Lowest level of a quantum-well structure with 250 meV barriers

In this cross-section the outer rectangles reach to infinity. The inner columns are 5, 5 and 5 nm wide, and the inner rows, from the top, 4, 6 and 4 nm high.

  1    2    3   [4]   5
  6   [7]   8   [9]  10
 11  [12] [13] [14]  15
 16  [17] [18] [19] [20]
 21   22   23   24   25

Brackets mark the well material, with V = 0 and effective mass m = 0.045. Elsewhere V = 250 meV and m = 0.08. Bound the lowest level E of −∇·c∇ + V in the plane, where c = (38.1/m) meV·nm², and its binding energy below the continuum of the quantum wells. Then bound the probabilities of some well-occupied rectangles.

Bounds, including those on the binding energy and probabilities, are rounded outwards (lower ones down, upper ones up). Gaps, binding energies and the probabilities' ranges come from the printed bounds.

In meV and nm, c = 846.7 in the well and 476.3 outside. Motion along any one column or row costs at least that line's one-dimensional lowest level ε.

line | well widths | ε ≥
column 1, 6, 11, 16, 21 | no well | 250
column 2, 7, 12, 17, 22 | 14 nm | 23.4
column 3, 8, 13, 18, 23 | 10 nm | 37.8
column 4, 9, 14, 19, 24 | unbounded | 0
column 5, 10, 15, 20, 25 | 4 nm | 107.4
row 1, 2, 3, 4, 5 | 5 nm | 86.6
row 6, 7, 8, 9, 10 | 5 nm and 5 nm | 83.8
row 11, 12, 13, 14, 15 | 15 nm | 21.1
row 16, 17, 18, 19, 20 | unbounded | 0
row 21, 22, 23, 24, 25 | no well | 250

The outermost lines put the continuum's edge between 86.6814 and 86.6815. With ε as the potential along the other axis, and the smaller c throughout, the adiabatic bound is E ≥ 33.6 by columns and 37.4 by rows. Hard walls around a 15×10 nm rectangle give E ≤ 846.7×13π²/900 ≤ 120.8, too high to show binding.

Hersch's method gives each shared border its own number p, and adds p∫ψ² over that border to the energy on one side and −p∫ψ² on the other, which changes nothing in total. Each rectangle then separates into intervals with these Robin coefficients at their ends (c∂ψ/∂n + pψ = 0), and E is at least the lowest rectangle's level. The table gives each interval's two coefficients and its ground state, with rounded constants and coordinates measured within the rectangle, and adds up the exact levels, each rounded down.

rectangle | x ends: ground state | y ends: ground state | level ≥
1 | (open, −212): exp(0.445x) | (−222, open): exp(−0.466y) | 250 − 94.4 − 103.5 = 52.1
2 | (212, 200): cos(0.354x − 0.90) | (−350, open): exp(−0.735y) | 250 + 59.6 − 257.3 = 52.3
3 | (−200, −280): cosh(0.604x − 0.86) | (−109, open): exp(−0.229y) | 250 − 173.7 − 25.0 = 51.3
4 | (280, 291): cos(0.323x − 0.80) | (−176, open): exp(−0.208y) | 88.2 − 36.6 = 51.6
5 | (−291, open): exp(−0.611x) | (−98, open): exp(−0.206y) | 250 − 177.9 − 20.2 = 51.9
6 | (open, −315): exp(0.661x) | (−55, 222): sin(0.151(4−y) + 0.31) | 250 − 208.4 + 10.8 = 52.4
7 | (315, 120): cos(0.279x − 0.93) | (−160, 350): sinh(0.130(4−y) + 0.33) | 66.0 − 14.5 = 51.5
8 | (−120, −140): cosh(0.375x − 0.82) | (−247, 109): cosh(0.525(4−y) + 0.47) | 250 − 66.9 − 131.2 = 51.9
9 | (140, 323): cos(0.289x − 0.52) | (−140, 176): sinh(0.150(4−y) + 0.91) | 70.5 − 19.1 = 51.4
10 | (−323, open): exp(−0.678x) | (6, 98): cos(0.209y − 0.060) | 250 − 219.1 + 20.8 = 51.7
11 | (open, −316): exp(0.664x) | (26, 55): cos(0.159y − 0.33) | 250 − 209.7 + 12.1 = 52.4
12 | (316, −49): sin(0.164x + 0.41) | (50, 160): cos(0.185y − 0.31) | 22.6 + 28.8 = 51.4
13 | (49, 28): cos(0.132x − 0.41) | (54, 247): cos(0.208y − 0.30) | 14.7 + 36.6 = 51.3
14 | (−28, 277): sin(0.178(5−x) + 0.50) | (37, 140): cos(0.170y − 0.25) | 26.7 + 24.5 = 51.2
15 | (−277, open): exp(−0.582x) | (−122, −6): cosh(0.277(6−y) − 0.045) | 250 − 161.2 − 36.6 = 52.2
16 | (open, −324): exp(0.680x) | (216, −26): sin(0.219y + 0.45) | 250 − 220.5 + 22.8 = 52.3
17 | (324, −64): sin(0.146x + 0.36) | (317, −50): sin(0.199y + 0.49) | 17.9 + 33.3 = 51.2
18 | (64, 41): cos(0.153x − 0.46) | (315, −54): sin(0.193y + 0.48) | 19.8 + 31.6 = 51.4
19 | (−41, 168): sin(0.127(5−x) + 0.57) | (312, −37): sin(0.212y + 0.52) | 13.7 + 37.8 = 51.5
20 | (−168, open): exp(−0.198x) | (298, 122): cos(0.316y − 0.84) | −33.4 + 84.7 = 51.3
21 | (open, −219): exp(0.460x) | (open, −216): exp(0.454y) | 250 − 100.8 − 98.0 = 51.2
22 | (219, −33): sin(0.166x + 0.35) | (open, −317): exp(0.666y) | 250 + 13.0 − 211.1 = 51.9
23 | (33, 21): cos(0.147x − 0.44) | (open, −315): exp(0.661y) | 250 + 10.2 − 208.4 = 51.8
24 | (−21, 75): cos(0.115x + 0.37) | (open, −312): exp(0.655y) | 250 + 6.2 − 204.4 = 51.8
25 | (−75, open): exp(−0.157x) | (open, −298): exp(0.626y) | 250 − 11.9 − 186.5 = 51.6

Hence E ≥ 51.2, set by rectangles 14, 17 and 21. Subdividing tightens this. Each row below uses the optimal p on its grid for the lower bound, and Rayleigh–Ritz with piecewise biquadratic functions for the upper one. Those end in exponential tails.

parts per inner side | per open side | numbers p | lower | upper | gap/binding | time
1 | 1 | 40 | 51.47 | 54.08 | 7.6% | 10 ms
2 | 2 | 180 | 51.91 | 52.38 | 1.4% | 30 ms
4 | 4 | 760 | 52.113 | 52.213 | 0.29% | 0.1 s
8 | 8 | 3120 | 52.173 | 52.198 | 0.072% | 0.5 s
16 | 17 | 13284 | 52.1896 | 52.1958 | 0.018% | 3.2 s

It binds by 34.4856 to 34.4919 meV (the table divides by the first), where the adiabatic bound allows 49.3 and the certificate 35.5.

Add a potential ±v where the ground state has probability P. As a trial state it gives E(±v) ≤ E ± vP, so with E ≤ 52.1958, Hersch's lower bounds on E(+v) and E(−v) confine P.

place | v | E(+v) ≥ | E(−v) ≥ | proved range of P | best trial state
13 | 5 | 53.4739 | 50.8336 | 25.5% to 27.3% | 26.4%
14 | 2 | 52.5076 | 51.8309 | 15.5% to 18.3% | 16.9%
12 | 2 | 52.4511 | 51.8875 | 12.7% to 15.5% | 14.1%
18 | 5 | 52.8103 | 51.5125 | 12.2% to 13.7% | 13.0%
the barrier | 5 | 52.5111 | 51.8279 | 6.3% to 7.4% | 6.8%